A ring of 14 squares around 1/10 of a flux quantum

· · · A ·
· B C D E
· F ○ G H
I J K L ·
M · N · ·

A flux f = 1/10 threads the hole ○, and the lettered unit squares are field-free, with Neumann walls. Bound the lowest eigenvalue λ₁ of the continuum magnetic Laplacian.

Bounds, including those on the difference between two levels, are rounded outwards (lower ones down, upper ones up). Gaps and that difference come from the printed bounds.

For an upper bound, let ψ have constant modulus, and let its phase change only across the strips from the hole to the outside: C and F of length 1; GH and KN of length 2. They add like resistors, to Σ1/length = 3, so λ₁ ≤ (π/5)²/(14×3) ≤ 0.00940.

From below, split ψ into its means on the squares and a remainder, which costs at least π². That gives 1/λ₁ ≤ 1/a + 1/π², where a is the lowest level of the squares' graph Laplacian, with the phase π/5 on JK. Less 0.00362, that matrix has these Gaussian pivots:

square | neighbours | diagonal | pivot
A | D | 0.99638 | 0.996
B | C F | 1.99638 | 1.996
C | B D | 1.99638 | 1.495
D | A C E G | 3.99638 | 2.324
E | D H | 1.99638 | 1.566
F | B J | 1.99638 | 1.266
G | D H L | 2.99638 | 2.421
H | E G | 1.99638 | 0.666
I | J M | 1.99638 | 1.996
J | F I K | 2.99638 | 1.663
K | J L N | 2.99638 | 2.395
L | G K | 1.99638 | 0.644
M | I | 0.99638 | 0.254
N | K | 0.99638 | 7.0×10⁻⁵

All 14 are positive, so a > 0.00362 and λ₁ ≥ 0.00361. On Crouzeix–Raviart triangles of diameter h:

h | edges | Liu's bound | linear Ritz | gap/Ritz | time
1 | 97 | 0.00412 | 0.00574 | 28% | 10 ms
1/2 | 362 | 0.00452 | 0.00518 | 13% | 20 ms
1/4 | 1396 | 0.00470 | 0.00497 | 5.4% | 40 ms
1/8 | 5480 | 0.00477 | 0.00489 | 2.5% | 0.1 s

Given Liu's bound on a higher level, Lehmann–Goerisch with quartic elements encloses two.

f | graph bound | given | λ₁ | λ₂ | strips' bound
1/10 | 0.00361 | λ₃ ≥ 0.579 | 0.004827 to 0.004828 | 0.2501 to 0.2502 | π²/1050 ≤ 0.00940
1/5 | 0.0142 | λ₃ ≥ 0.57 | 0.01908 to 0.01909 | 0.2261 to 0.2262 | 2π²/525 ≤ 0.0376
3/10 | 0.0313 | λ₃ ≥ 0.562 | 0.04202 to 0.04203 | 0.1916 to 0.1917 | 3π²/350 ≤ 0.0846
2/5 | 0.0539 | λ₃ ≥ 0.557 | 0.07206 to 0.07207 | 0.1526 to 0.1527 | 8π²/525 ≤ 0.151
9/20 | 0.0660 | λ₃ ≥ 0.556 | 0.08829 to 0.08831 | 0.1339 to 0.1340 | 27π²/1400 ≤ 0.191
1/2 | 0.0741 | λ₃ ≥ 0.555 | 0.09872 to 0.09874 | 0.1226 to 0.1227 | π²/42 ≤ 0.235

At f = 1/2 they avoid crossing by 0.0238 to 0.0240, and the lower quartic state has these probabilities, in percent and uncertified:

   ·    ·    ·  7.1    ·
   ·  0.1  1.9  6.8  9.2
   ·  2.1    ○  8.8  9.9
 8.2  6.9  8.9 10.1    ·
 9.6    · 10.4    ·    ·